Kerr modes with pair creation on a square

The a are boson annihilation operators, with no limit on the numbers n = a†a. Enclose the lowest eigenvalue E₀ of
  (a) H = 4a₁†a₁ + 4a₂†a₂ − 2a₃†a₃ − 2a₄†a₄ + a₁†²a₁² + a₂†²a₂² + 3a₃†²a₃² + a₄†²a₄² − (a₁a₂ + a₁a₄ + 12a₁² + a₂a₃ + 2a₂² + 3a₃a₄ + 2a₄² + h.c.)
  (b) H = a₁†a₁ + a₂†a₂ + a₃†a₃ + a₄†a₄ + a₁†²a₁² + a₂†²a₂² + a₃†²a₃² + a₄†²a₄² − (a₁a₂ + a₁a₄ + 2a₁² + a₂a₃ + 2a₂² + a₃a₄ + 2a₃² + 2a₄² + h.c.)
  (c) H = a₁†²a₁² + a₂†²a₂² + a₃†²a₃² + a₄†²a₄² − (2a₁a₂ + 2a₁a₄ + 8a₁² + 2a₂a₃ + 8a₂² + 2a₃a₄ + 8a₃² + 8a₄² + h.c.)
  (d) H = a₁†a₁ + a₂†a₂ + a₃†a₃ + a₄†a₄ + a₁†²a₁² + a₂†²a₂² + a₃†²a₃² + a₄†²a₄² − (3a₁a₂ + 3a₁a₄ + 2a₁² + 3a₂a₃ + 2a₂² + 3a₃a₄ + 2a₃² + 2a₄² + h.c.)

Bounds are rounded outwards (lower ones down, upper ones up). Percentages come from the rounded numbers as printed.

(a) With |A|² = A†A, put each term that changes the n's into a square:
  (1/3)|3a₁ − a₂†|² = 1/3 + 3a₁†a₁ + (1/3)a₂†a₂ − (a₁a₂ + h.c.)
  |a₁ − a₄†|² = 1 + a₁†a₁ + a₄†a₄ − (a₁a₄ + h.c.)
  (1/3)|3a₂ − a₃†|² = 1/3 + 3a₂†a₂ + (1/3)a₃†a₃ − (a₂a₃ + h.c.)
  (1/2)|3a₃ − 2a₄†|² = 2 + (9/2)a₃†a₃ + 2a₄†a₄ − (3a₃a₄ + h.c.)
  |−12 + a₁²|² = 144 + a₁†²a₁² − (12a₁² + h.c.)
  |−2 + a₂²|² = 4 + a₂†²a₂² − (2a₂² + h.c.)
  (1/2)|−4 + a₄²|² = 8 + (1/2)a₄†²a₄² − (2a₄² + h.c.)
Since a†²a² = n(n − 1), what is left is −479/3 and a function of each whole number n:
  nothing on site 1
  (2/3)n₂ ≥ 0, at n₂ = 0
  3n₃(n₃ − 1) − (41/6)n₃ ≥ −23/3, at n₃ = 2
  (1/2)n₄(n₄ − 1) − 5n₄ ≥ −15, at n₄ = 5
The squares are nonnegative, so adding all this gives E₀ ≥ −547/3 ≥ −182.3334.

For an upper bound, take coherent states with α = (3.2, 1.4, 1.2, 2.2), which replace each a and a† by its α. Then ⟨H⟩ = 4·10.24 + 4·1.96 − 2·1.44 − 2·4.84 + 104.8576 + 3.8416 + 3·2.0736 + 23.4256 − 2·4.48 − 2·7.04 − 24·10.24 − 2·1.68 − 4·1.96 − 6·2.64 − 4·4.84 = −140.6144.

Hence −182.3334 ≤ E₀ ≤ −140.6144, a gap of 30% of the trial energy's depth below the vacuum (at 0).

(b) Take
  |a₁ − a₂†|² = 1 + a₁†a₁ + a₂†a₂ − (a₁a₂ + h.c.)
  |a₁ − a₄†|² = 1 + a₁†a₁ + a₄†a₄ − (a₁a₄ + h.c.)
  |a₂ − a₃†|² = 1 + a₂†a₂ + a₃†a₃ − (a₂a₃ + h.c.)
  |a₃ − a₄†|² = 1 + a₃†a₃ + a₄†a₄ − (a₃a₄ + h.c.)
  (1/5)|−5 + 2a₁²|² = 5 + (4/5)a₁†²a₁² − (2a₁² + h.c.)
  (1/5)|−5 + 2a₂²|² = 5 + (4/5)a₂†²a₂² − (2a₂² + h.c.)
  (1/5)|−5 + 2a₃²|² = 5 + (4/5)a₃†²a₃² − (2a₃² + h.c.)
  (1/5)|−5 + 2a₄²|² = 5 + (4/5)a₄†²a₄² − (2a₄² + h.c.)
What is left is −24 and
  (1/5)n₁(n₁ − 1) − n₁ ≥ −9/5, at n₁ = 3
  (1/5)n₂(n₂ − 1) − n₂ ≥ −9/5, at n₂ = 3
  (1/5)n₃(n₃ − 1) − n₃ ≥ −9/5, at n₃ = 3
  (1/5)n₄(n₄ − 1) − n₄ ≥ −9/5, at n₄ = 3
So E₀ ≥ −156/5 = −31.2.

For an upper bound, take coherent states with α = (1.5, 1.5, 1.5, 1.5). Then ⟨H⟩ = 2.25 + 2.25 + 2.25 + 2.25 + 5.0625 + 5.0625 + 5.0625 + 5.0625 − 2·2.25 − 2·2.25 − 4·2.25 − 2·2.25 − 4·2.25 − 2·2.25 − 4·2.25 − 4·2.25 = −24.75.

Hence −31.2 ≤ E₀ ≤ −24.75, a gap of 26% of the trial energy's depth below the vacuum (at 0).

(c) Take
  2|a₁ − a₂†|² = 2 + 2a₁†a₁ + 2a₂†a₂ − (2a₁a₂ + h.c.)
  2|a₁ − a₄†|² = 2 + 2a₁†a₁ + 2a₄†a₄ − (2a₁a₄ + h.c.)
  2|a₂ − a₃†|² = 2 + 2a₂†a₂ + 2a₃†a₃ − (2a₂a₃ + h.c.)
  2|a₃ − a₄†|² = 2 + 2a₃†a₃ + 2a₄†a₄ − (2a₃a₄ + h.c.)
  (4/5)|−10 + a₁²|² = 80 + (4/5)a₁†²a₁² − (8a₁² + h.c.)
  (4/5)|−10 + a₂²|² = 80 + (4/5)a₂†²a₂² − (8a₂² + h.c.)
  (4/5)|−10 + a₃²|² = 80 + (4/5)a₃†²a₃² − (8a₃² + h.c.)
  (4/5)|−10 + a₄²|² = 80 + (4/5)a₄†²a₄² − (8a₄² + h.c.)
What is left is −328 and
  (1/5)n₁(n₁ − 1) − 4n₁ ≥ −22, at n₁ = 10
  (1/5)n₂(n₂ − 1) − 4n₂ ≥ −22, at n₂ = 10
  (1/5)n₃(n₃ − 1) − 4n₃ ≥ −22, at n₃ = 10
  (1/5)n₄(n₄ − 1) − 4n₄ ≥ −22, at n₄ = 10
So E₀ ≥ −416.

For an upper bound, take coherent states with α = (3, 3, 3, 3). Then ⟨H⟩ = 81 + 81 + 81 + 81 − 4·9 − 4·9 − 16·9 − 4·9 − 16·9 − 4·9 − 16·9 − 16·9 = −396.

Hence −416 ≤ E₀ ≤ −396, a gap of 5.1% of the trial energy's depth below the vacuum (at 0).

(d) Take
  3|a₁ − a₂†|² = 3 + 3a₁†a₁ + 3a₂†a₂ − (3a₁a₂ + h.c.)
  3|a₁ − a₄†|² = 3 + 3a₁†a₁ + 3a₄†a₄ − (3a₁a₄ + h.c.)
  3|a₂ − a₃†|² = 3 + 3a₂†a₂ + 3a₃†a₃ − (3a₂a₃ + h.c.)
  3|a₃ − a₄†|² = 3 + 3a₃†a₃ + 3a₄†a₄ − (3a₃a₄ + h.c.)
  (1/2)|−4 + a₁²|² = 8 + (1/2)a₁†²a₁² − (2a₁² + h.c.)
  (1/2)|−4 + a₂²|² = 8 + (1/2)a₂†²a₂² − (2a₂² + h.c.)
  (1/2)|−4 + a₃²|² = 8 + (1/2)a₃†²a₃² − (2a₃² + h.c.)
  (1/2)|−4 + a₄²|² = 8 + (1/2)a₄†²a₄² − (2a₄² + h.c.)
What is left is −44 and
  (1/2)n₁(n₁ − 1) − 5n₁ ≥ −15, at n₁ = 5
  (1/2)n₂(n₂ − 1) − 5n₂ ≥ −15, at n₂ = 5
  (1/2)n₃(n₃ − 1) − 5n₃ ≥ −15, at n₃ = 5
  (1/2)n₄(n₄ − 1) − 5n₄ ≥ −15, at n₄ = 5
So E₀ ≥ −104.

For an upper bound, take coherent states with α = (2, 2, 2, 2). Then ⟨H⟩ = 4 + 4 + 4 + 4 + 16 + 16 + 16 + 16 − 6·4 − 6·4 − 4·4 − 6·4 − 4·4 − 6·4 − 4·4 − 4·4 = −80.

Hence −104 ≤ E₀ ≤ −80, a gap of 30% of the trial energy's depth below the vacuum (at 0).